Weighted Anderson clusters for a spin-½ Heisenberg strip with three sites and three triangles per cell

Each cell n ∈ ℤ has spins aₙ, bₙ and cₙ of length ½ (ħ = 1), and

H = Σₙ [0.75 (aₙ·bₙ + bₙ·cₙ + aₙ·aₙ₊₁ + cₙ·cₙ₊₁ + cₙ·aₙ₊₁) + aₙ·cₙ].

Bound the ground-state energy per cell, e, by sharing each coupling among its copies in a finite cluster, equally and then optimally.

Gaps come from the printed, rounded bounds.

If the translates of K add up to H, then e is at least K's lowest level. All bounds are verified and rounded outwards. On the consecutive sites c₁, a₂, b₂, c₂, a₃ (written c₁…a₃), equal shares give

K = (3/4) (a₂·b₂ + b₂·c₂ + a₂·a₃ + c₁·c₂) + a₂·c₂ + (3/8) (c₁·a₂ + c₂·a₃).

The sectors of K begin at −1.418 for total spin ½ (5 multiplets), −0.775 for 3/2 (4) and 1.1875 for 5/2 (1). So e ≥ −1.418.

On a₁…a₃, equal shares give

K = (3/8) (a₁·b₁ + a₂·b₂ + b₁·c₁ + b₂·c₂ + a₁·a₂ + a₂·a₃ + c₁·a₂ + c₂·a₃) + (1/2) (a₁·c₁ + a₂·c₂) + (3/4) c₁·c₂.

The sectors of K begin at −1.348 for total spin ½ (14 multiplets), −1.068 for 3/2 (14), −0.269 for 5/2 (6) and 1.1875 for 7/2 (1). So e ≥ −1.348.

The lowest multiplet has ⟨a₁·b₁⟩ = −0.63 and ⟨a₂·b₂⟩ = −0.42; ⟨b₁·c₁⟩ = −0.12 and ⟨b₂·c₂⟩ = −0.25; ⟨a₁·c₁⟩ = 0.04 and ⟨a₂·c₂⟩ = 0.13; ⟨a₁·a₂⟩ = −0.31 and ⟨a₂·a₃⟩ = −0.42; ⟨c₁·a₂⟩ = −0.18 and ⟨c₂·a₃⟩ = −0.25. To first order, moving part of a positive coupling to a copy with a higher mean raises the level. Optimizing and rounding gives

K = 0.1 a₁·b₁ + 0.65 a₂·b₂ + 0.4 b₁·c₁ + 0.35 b₂·c₂ − 0.1 a₁·c₁ + 1.1 a₂·c₂ + 0.4 a₁·a₂ + 0.35 a₂·a₃ + 0.75 c₁·c₂ + 0.6 c₁·a₂ + 0.15 c₂·a₃.

The sectors of K begin at −1.296 for total spin ½, −1.291 for 3/2, −0.800 for 5/2 and 1.1875 for 7/2. So e ≥ −1.296. This cluster's −1.292 in the table below uses the shares before rounding.

Matrix-product states of bond dimension χ give e ≤ −0.981 (χ = 2), −1.096 (χ = 4), −1.121 (χ = 8), −1.128 (χ = 16) and −1.130 (χ = 32 to 48). For 12 of the 26 clusters tried, picked by their results, the table has the lower bound with equal shares, that level's total spin, and the bound with optimized shares. A gap is the distance to −1.130 as a fraction of |e| ≈ 1.130.

cluster | spins | states | equal shares | total spin | gap | optimized | gap | time
c₁…a₃ | 5 | 32 | −1.418 | ½ | 25% | −1.418 | 25% | 0.01 s
b₁…a₃ | 6 | 64 | −1.4375 | 0 | 27% | −1.418 | 25% | 0.02 s
a₁…a₃ | 7 | 128 | −1.348 | ½ | 19% | −1.292 | 14% | 0.05 s
c₁…a₄ | 8 | 256 | −1.301 | 0 | 15% | −1.204 | 6.5% | 0.1 s
a₁…c₃ | 9 | 512 | −1.249 | ½ | 11% | −1.195 | 5.8% | 0.1 s
a₁…a₄ | 10 | 1024 | −1.271 | 0 | 12% | −1.189 | 5.2% | 0.3 s
a₁…b₄ | 11 | 2048 | −1.234 | ½ | 9.2% | −1.181 | 4.5% | 0.6 s
b₁…c₄ | 11 | 2048 | −1.234 | ½ | 9.2% | −1.181 | 4.5% | 0.6 s
c₁…a₅ | 11 | 2048 | −1.224 | ½ | 8.3% | −1.165 | 3.1% | 0.6 s
b₁…a₅ | 12 | 4096 | −1.253 | 0 | 11% | −1.165 | 3.1% | 2 s
c₁…c₅ | 13 | 8192 | −1.213 | ½ | 7.3% | −1.159 | 2.6% | 3 s
c₁…a₆ | 14 | 16384 | −1.216 | 0 | 7.6% | −1.155 | 2.2% | 9 s

So −1.155 ≤ e ≤ −1.130. The lower bound comes from the row c₁…a₆, by a separate certificate that is not printed. Optimized, c₁…a₄ already beats the −1.213 of 13 spins with equal shares. On c₁…a₅ optimizing gains 0.059. With the rest kept equal, reweighting aₙ·bₙ, bₙ·cₙ, aₙ·aₙ₊₁, cₙ·cₙ₊₁ and cₙ·aₙ₊₁ alone recovers 99.7% of the unrounded gain; aₙ·cₙ alone, 10% (separate gains need not add up).

On c₁…a₆, the rounded shares below, listed from left to right, prove e ≥ −1.156. This cluster's −1.155 in the table above uses the shares before rounding. At the optimum, some state of the lowest level gives all copies of a term one mean. The means are uncertified.

term | copies' means at equal shares | new shares | common mean at the optimum | trial state
aₙ·bₙ | −0.51, −0.43, −0.37, −0.36 | 0.05, 0.24, 0.3, 0.16 | −0.408 | −0.408
bₙ·cₙ | −0.36, −0.37, −0.43, −0.51 | 0.16, 0.3, 0.24, 0.05 | −0.408 | −0.408
aₙ·cₙ | 0.20, 0.14, 0.14, 0.20 | 0.15, 0.35, 0.35, 0.15 | 0.174 | 0.177
aₙ·aₙ₊₁ | −0.33, −0.36, −0.29, −0.49 | 0.11, 0.28, 0.27, 0.09 | −0.330 | −0.311
cₙ·cₙ₊₁ | −0.49, −0.29, −0.36, −0.33 | 0.09, 0.27, 0.28, 0.11 | −0.330 | −0.311
cₙ·aₙ₊₁ | −0.36, −0.21, −0.26, −0.21, −0.36 | 0.01, 0.21, 0.31, 0.21, 0.01 | −0.294 | −0.305

Periodic rings have the uncertified energies per cell −1.0389 for 3 cells (above [−1.155, −1.130]), −1.1592 for 4 (below) and −1.1005 for 5 (above).

With coupling J on aₙ·bₙ, bₙ·cₙ, aₙ·aₙ₊₁, cₙ·cₙ₊₁ and cₙ·aₙ₊₁, the cluster a₁…a₃ has these rounded best shares. The upper bounds use χ ≤ 16.

J | equal-share bound | shares of aₙ·bₙ | bₙ·cₙ | aₙ·cₙ | aₙ·aₙ₊₁ | cₙ·aₙ₊₁ | e ≥ | e ≤
0.375 | −0.804 | 0, 0.375 | 0, 0.375 | 0.1, 0.9 | 0.2, 0.175 | 0.4, −0.025 | −0.7799 | −0.7703
1.125 | −2.088 | 0.2, 0.925 | 0.4, 0.725 | −0.6, 1.6 | 0.6, 0.525 | 0.8, 0.325 | −2.020 | −1.792
1.5 | −2.841 | 0.25, 1.25 | 0.5, 1 | −1.25, 2.25 | 0.75, 0.75 | 1, 0.5 | −2.757 | −2.461
2.25 | −4.357 | 0.25, 2 | 0.75, 1.5 | −2.25, 3.25 | 1.25, 1 | 1.5, 0.75 | −4.242 | −3.803